Is there a bond in the 4fσ state of an electron and the charges 1.2 and 0.8?

An electron in ℝ³ has H = −½Δ − 1.2/r_A − 0.8/r_B in atomic units, with A and B fixed R apart. In ξ = (r_A+r_B)/R and η = (r_B−r_A)/R, the level that becomes 4f in the united atom, 4fσ, has axial angular momentum m = 0, no node in ξ and 3 nodes in η. With its energy E(R), does W = E + 0.96/R have a well, or dip under its limit at infinite R?

Bounds are rounded outwards (lower ones down, upper ones up), with the well's depth rounded down and distances after "good to" up. The percentage comes from the printed numbers.

1sσ, 2pσ, 3dσ and 4fσ never cross, so at large R they end at −18/25 (n = 1 on A), −8/25 (n = 1 on B), −9/50 (n = 2 on A) and −2/25 (n = 2 on B) (in a tie B's state is lower, as it feels the larger neighbour), 4fσ with parabolic numbers n₁ = 0, n₂ = 1. There W ≈ −2/25 − 6/(25R) − 9/(2R²) − 45/(4R³) (uncertified), which attracts at long range through the charges 1.2 and −0.2 of the fragments.

With E = −2p²/R², 2r_Ar_B(H−E) is the sum of X = −∂(ξ²−1)∂ + p²(ξ²−1) − 2Rξ on ξ > 1 and Y = −∂(1−η²)∂ + p²(1−η²) − 0.4Rη on |η| < 1. X's lowest eigenvalue α and Y's fourth β grow with p and cancel at the level, so 4fσ lies above a trial energy exactly when α + β > 0 there. On Laguerre and Legendre series, X and Y are diagonal plus a sum of squares. Dropping the squares beyond a cut gives exact floors under α and β, and zeroing the coefficients beyond it gives ceilings.
An uncertified scan of the curve suggests three distances, and their energies the trial value W = −0.112, where p² = 0.48R + 0.056R²:
R = 10, p² ≈ 10.400: α ≥ −16.1 and β ≥ 17.5, so α + β ≥ 1.4.
R = 15, p² ≈ 19.800: α ≤ −23.8 and β ≤ 23.5, so α + β ≤ −0.3.
R = 20, p² ≈ 32.000: α ≥ −31.6 and β ≥ 32.0, so α + β ≥ 0.4.
So W is under −0.112 at 15 but above it at 10 and 20, and has a minimum between. Shorter cuts at N Laguerre and L Legendre terms show how many that takes:
N | L | W(10) ≥ | W(15) ≤ | W(20) ≥ | well? | time
2 | 5 | −0.1254 | −0.1052 | −0.2135 | undecided | 10 ms
2 | 7 | −0.0880 | −0.1147 | −0.1154 | undecided | 10 ms
2 | 9 | −0.0870 | −0.1152 | −0.1098 | yes | 10 ms
3 | 11 | −0.0855 | −0.1152 | −0.1093 | yes | 9 ms

Closer triples narrow it. W(15) is at least 0.0011 under W(14) and 9.9×10⁻⁵ under W(16). W(15.4) is at least 1.7×10⁻⁵ under W(15.2) and 2.3×10⁻⁵ under W(15.6). W(15.38) is at least 2.8×10⁻⁷ under W(15.36) and 1.2×10⁻⁷ under W(15.4). So a minimum lies within 0.02 of 15.38, where W ≤ −0.1153.

Here are more enclosures along 4fσ. The kinetic energy T, and W's slope, which the virial theorem gives as −(W+T)/R from unrounded values, are uncertified.
R | E | W + 2/25 | T | slope
9.2 | [−0.1766, −0.1765] | [0.0077, 0.0079] | 0.244 | −0.019
12 | [−0.1862, −0.1861] | [−0.0262, −0.0261] | 0.186 | −0.0066
15 | [−0.1793, −0.1792] | [−0.0353, −0.0352] | 0.122 | −0.00043
19 | [−0.1617, −0.1616] | [−0.0312, −0.0310] | 0.0770 | 0.0018
25 | [−0.1389, −0.1388] | [−0.0205, −0.0204] | 0.0625 | 0.0015
38 | [−0.1152, −0.1151] | [−0.0100, −0.0098] | 0.0753 | 0.00038
60 | [−0.1014, −0.1013] | [−0.0054, −0.0053] | 0.0785 | 0.00011

To cover the gaps between these points, note that the product RE falls as R grows, with slope −T. So a floor under E at R keeps W ≥ −0.15 inwards as far as (RE + 0.96)/(−0.15):
E(60) ≥ −0.102 gives RW ≥ −5.16, good to 35.
E(35) ≥ −0.119 gives RW ≥ −3.205, good to 22.
E(22) ≥ −0.15 gives RW ≥ −2.34, good to 15.6.
E(15.6) ≥ −0.177 gives RW ≥ −1.8012, good to 12.1.
E(12.1) ≥ −0.187 gives RW ≥ −1.3027, good to 8.7.
E(8.7) ≥ −0.173 gives RW ≥ −0.5451, good to 3.7.
E(3.7) ≥ −0.131 gives RW ≥ 0.4753, good to 0.
That is 7 steps. W ≥ −0.121 takes 16 steps (0.1 s). W ≥ −0.1162 takes 40 steps (0.3 s).

So the least W for R ≤ 60 is in [−0.1162, −0.1153], a gap of 2.5% of the depth 0.0353 that comes next. 4fσ is bound by at least 0.0353 hartree (0.96 eV) against −2/25. Multiplying both charges by t, at R/t, multiplies E by t² and the repulsion by t³, so it stays bound for t < 1 + 0.0353×15.38/0.96, which is at least 1.56.